Glauber dynamics of a lattice gas on the checkerboard lattice

Every site of the checkerboard lattice (each site has 4 axial bonds and 2 diagonal bonds) has a particle (●) or none (○). A configuration's weight has a factor 1/2 per axial bond with both ends occupied, 2 per diagonal bond with both ends occupied and 1/3 per particle. At rate 1 each site is redrawn given the rest. Bound the generator's least nonzero decay rate Δ, for all large periodic systems whose sides are multiples of 6 cells.

All bounds and ranges are rounded outwards (lower limits down, upper ones up). The percentage width comes from the printed bounds.

Dobrushin's bound. A one-site difference between two coupled copies heals at rate 1. It spreads to a neighbour no faster than its influence, the total variation by which it changes that neighbour's law. So Δ ≥ 1 − Σ influence. Throughout, outside neighbours are treated as independent, even if shared or adjacent, which only adds cases. A site's law, as one neighbour (the partner) changes, with one row for each value of its odds:
other neighbours | odds ●:○ without the partner | P(●) if the partner is ●, ○ | influence
axial bond:
axial ●●●, diagonal ●● | 1:6 | 1/13, 1/7 | 6/91
axial ●●●, diagonal ●○ | 1:12 | 1/25, 1/13 | 12/325
axial ●●●, diagonal ○○ | 1:24 | 1/49, 1/25 | 24/1225
axial ●●○, diagonal ●● | 1:3 | 1/7, 1/4 | 3/28
axial ●○○, diagonal ●● | 2:3 | 1/4, 2/5 | 3/20
axial ○○○, diagonal ●● | 4:3 | 2/5, 4/7 | 6/35
diagonal bond:
axial ●●●●, diagonal ● | 1:24 | 1/13, 1/25 | 12/325
axial ●●●●, diagonal ○ | 1:48 | 1/25, 1/49 | 24/1225
axial ●●●○, diagonal ● | 1:12 | 1/7, 1/13 | 6/91
axial ●●○○, diagonal ● | 1:6 | 1/4, 1/7 | 3/28
axial ●○○○, diagonal ● | 1:3 | 2/5, 1/4 | 3/20
axial ○○○○, diagonal ● | 2:3 | 4/7, 2/5 | 6/35
Here 1 − (4·6/35 + 2·6/35) is −1/35, so it fails.

Pairs. Minus the generator is a sum H of projectors hₓ = 1 − (conditional average over site x), which commute unless adjacent, so H² ≥ H + Σ{h,h′} over bonds. Also {h,h′} ≥ −c(h + h′), with c the two sites' maximal correlation given the rest. The largest distinct values:
bond | their odds without each other | joint weights | c²
axial | 4:3, 4:3 | [[8,12], [12,9]] | 72²/(20·21·20·21) = 36/1225
diagonal | 2:3, 2:3 | [[8,6], [6,9]] | 36²/(14·15·14·15) = 36/1225
So the largest c on each bond equals the largest influence, and this gains nothing on Dobrushin.

The coefficient of h may depend on the other sites, which h leaves alone. An exact check shows {h,h′} + ah + a′h′ ≥ 0 with these a, listed by the site's odds without its partner, for partner ●, ○:
diagonal bond: 1:24 → 0.004, 0.057; 1:48 → −0.121, 0.221; 2:3 → 0.192, 0.244; 1:12 → −0.029, 0.153; 1:6 → 0.018, 0.157; 1:3 → 0.069, 0.199
axial bond: 1:6 → 0.18, 0.056; 1:12 → 0.197, 0.03; 1:24 → 0.071, 0.02; 2:3 → 0.263, 0.103; 4:3 → 0.278, 0.086; 1:3 → 0.243, 0.082
Over its bonds, a site's a add up, for example, to 2·0.018 + 2·0.263 + 2·0.082 = 0.726 amid axial ●●○○, diagonal ●●; −0.029 + 0.157 + 2·0.056 + 2·0.243 = 0.726 amid axial ●●○○, diagonal ●○; 2·0.069 + 3·0.103 + 0.278 = 0.725 amid axial ●○○○, diagonal ●●; 0.018 + 0.199 + 0.263 + 3·0.082 = 0.726 amid axial ●○○○, diagonal ●○; 2·0.157 + 3·0.056 + 0.243 = 0.725 amid axial ●○○○, diagonal ○○; 2·0.192 + 4·0.086 = 0.728 amid axial ○○○○, diagonal ●●; 0.244 + 0.069 + 4·0.103 = 0.725 amid axial ○○○○, diagonal ●○; 2·0.199 + 4·0.082 = 0.726 amid axial ○○○○, diagonal ○○. The largest possible sum is 0.728, so Δ ≥ 0.272.

Clusters. A semidefinite program shares the products in H² among the bonds and the connected sets of k sites, so that each set's Σb{h,h′} + Σah is ≥ 0 for every boundary. Then Δ ≥ 1 − Σa, summed over the sets that contain a site.
k | shapes | boundary cases | Δ ≥ (each a constant) | Δ ≥ (each a depends on the neighbours) | unknowns in the latter | seconds
2 | 2 | 42 | fails (≈ −0.029) | 0.276 | 24 | 0.03
3 | 4 | 507 | 0.0335 | 0.314 | 166 | 0.9
Without the positive products of non-neighbours, k = 3 gives 0.309.

Upper bound. Δ ≤ ⟨H²⟩/⟨H⟩ for any test function. Take Σεₓuₓ, with u = 1, 0 on ●, ○ and ε changing sign across axial bonds only. With dₓ = hₓuₓ, the ratio is 1 + 2Σ_bonds Re(ε*ε′)⟨dd′⟩/Σ_sites |ε|²⟨d²⟩. Each average lies between its extremes over all boundary conditions of a surrounding patch:
patch | ⟨d²⟩ | ⟨dd′⟩ axial | ⟨dd′⟩ diagonal | Δ ≤
10 sites (0.03 s) | 0.102 to 0.208 | 0.0094 to 0.0211 | −0.032 to −0.0094 | 0.729
14 sites (0.06 s) | 0.109 to 0.199 | 0.0106 to 0.0191 | −0.0286 to −0.0099 | 0.688
20 sites (0.8 s) | 0.125 to 0.184 | 0.0113 to 0.0181 | −0.0269 to −0.0128 | 0.616
Per cell, the last is 1 + (−8·0.0113 − 4·0.0128)/(2·0.184). So 0.314 ≤ Δ ≤ 0.616, a width of 49% of the upper bound.